Bounds on the magnetization curve of the spin-1/2 Heisenberg antiferromagnet on the frustrated bilayer triangular lattice, J = (1/3, 1, 1/3)

Spins 1/2 sit on the infinite frustrated bilayer triangular lattice. Its 2D cell has two sites (A1, A2), and A1(1,0) is A1 shifted by (1,0) cells. Each cell's 13 bonds form three symmetry classes:
class 1, J₁ = 1/3: A1–A1(1,0), A1–A1(0,1), A1–A1(1,−1), A2–A2(1,0), A2–A2(0,1), A2–A2(1,−1) (in a layer, making separate nets)
class 2, J₂ = 1: A1–A2 (rungs, making dimers)
class 3, J₃ = 1/3: A1–A2(1,0), A1–A2(−1,0), A1–A2(0,1), A1–A2(0,−1), A1–A2(1,−1), A1–A2(−1,1) (diagonals between the layers, making a connected net)
H = Σ J Sᵢ·Sⱼ − h Σ Sᶻᵢ counts each bond once, with ħ = 1. Bound the ground-state energy per site e at every h ≥ 0, and the field h* at which all spins become polarized.

Decimal bounds and ranges are rounded outwards (lower ends down, upper ends up). Gaps come from the rounded bounds.

Let c₁, c₂, c₃ be the mean of ⟨S·S⟩ over each class, and m that of ⟨Sᶻ⟩. Then e = c₁ + (1/2)c₂ + c₃ − hm. A piece with total spin T has Tᶻ ≤ T, so any rising line under its levels, plotted against T, is an operator inequality in Tᶻ. Averaged over the piece's symmetry copies, it holds for these means in any state. S₁, S₂, … are a piece's spins as listed, and a sum of spins shares its letter with its quantum number.

The bond A1–A1(1,0) has levels −3/4, 1/4 at T = 0, 1, so c₁ ≥ max[−3/4, 2m − 3/4].
The bond A1–A2 likewise gives c₂ ≥ max[−3/4, 2m − 3/4].
The bond A1–A2(1,0) likewise gives c₃ ≥ max[−3/4, 2m − 3/4].
(a) On the 5-site simplex {A1, A2, A1(1,0), A2(1,0), A2(0,1)}, T = S₁+…+S₅ gives (the sum of all pairs' products among S₁, S₂, S₃, S₄, S₅) = (1/2)T(T+1) − 15/8. Its lowest level for each T is −3/2, 0, 5/2 at T = 1/2, 3/2, 5/2, and Tᶻ averages to 5m. So
  4c₁ + 2c₂ + 4c₃ ≥ max[−3/2, (15/2)m − 9/4, (25/2)m − 15/4].

Minimizing e under these, with c₁ ≤ 1/4, c₂ ≤ 1/4, c₃ ≤ 1/4 and |m| ≤ 1/2, gives a broken line:
h | optimal c₁, c₂, c₃ | optimal m | e ≥
0 to 15/8 | 1/4, −3/20, −11/20 | 1/10 | −3/8 − (1/10)h
15/8 to 25/8 | 9/40, −3/20, −3/20 | 3/10 | −(3/10)h
above 25/8 | 1/4, 1/4, 1/4 | 1/2 | 5/8 − (1/2)h
As e is concave in h, and its slope is at least −1/2, only the corners need proof, each by a positive combination of the inequalities:
  h = 0: e = (1/2)(2c₁ + c₂ + 2c₃) ≥ −3/8
  h = 15/8: e = (1/8)(8c₁ + 4c₂ + 8c₃ − 15m) ≥ −9/16
  h = 25/8: e = (1/8)(8c₁ + 4c₂ + 8c₃ − 25m) ≥ −15/16

Trial states give upper bounds. In the cone state the spins have azimuth 0° at A1, 180° at A2 in every cell, and one polar angle θ. So e ≤ −(1/8) sin²θ + (5/8) cos²θ − (1/2)h cos θ, which is least at cos θ = (1/3)h, up to 1.
State 1 has each class-2 bond at its lowest level with T = Tᶻ = 0: c₁ = 0, c₂ = −3/4, c₃ = 0 and m = 0, so e ≤ −3/8.
State 2 has all spins up: c₁ = 1/4, c₂ = 1/4, c₃ = 1/4 and m = 1/2, so e ≤ 5/8 − (1/2)h.

The pieces are added one at a time below. Gaps are relative to 0.375, the size of the trial energy at h = 0. The last column is what the inequalities allow once e is at most the trial energy, before that is rounded.
h | e ≥ from bonds | with (a) | e ≤ | gap | m over its saturated value
0 | −1.875 | −0.375 | −0.375 (state 1) | 0% | ≤ 0.20
0.5 | −1.875 | −0.425 | −0.375 (state 1) | 13% | ≤ 0.28
1 | −1.875 | −0.475 | −0.375 (state 1) | 27% | ≤ 0.43
1.5 | −1.875 | −0.525 | −0.375 (state 1) | 40% | ≤ 0.70
2 | −1.875 | −0.600 | −0.458 (cone) | 38% | 0.08 to 0.86
2.5 | −1.875 | −0.750 | −0.645 (cone) | 28% | 0.26 to 0.94
3 | −1.875 | −0.900 | −0.875 (state 2) | 6.7% | 0.55 to 1.00

Above h = 25/8 the lower bound equals the polarized state's energy, so h* ≤ 25/8. The cone is lower than that state up to h = 3. So 3.000 ≤ h* ≤ 3.125.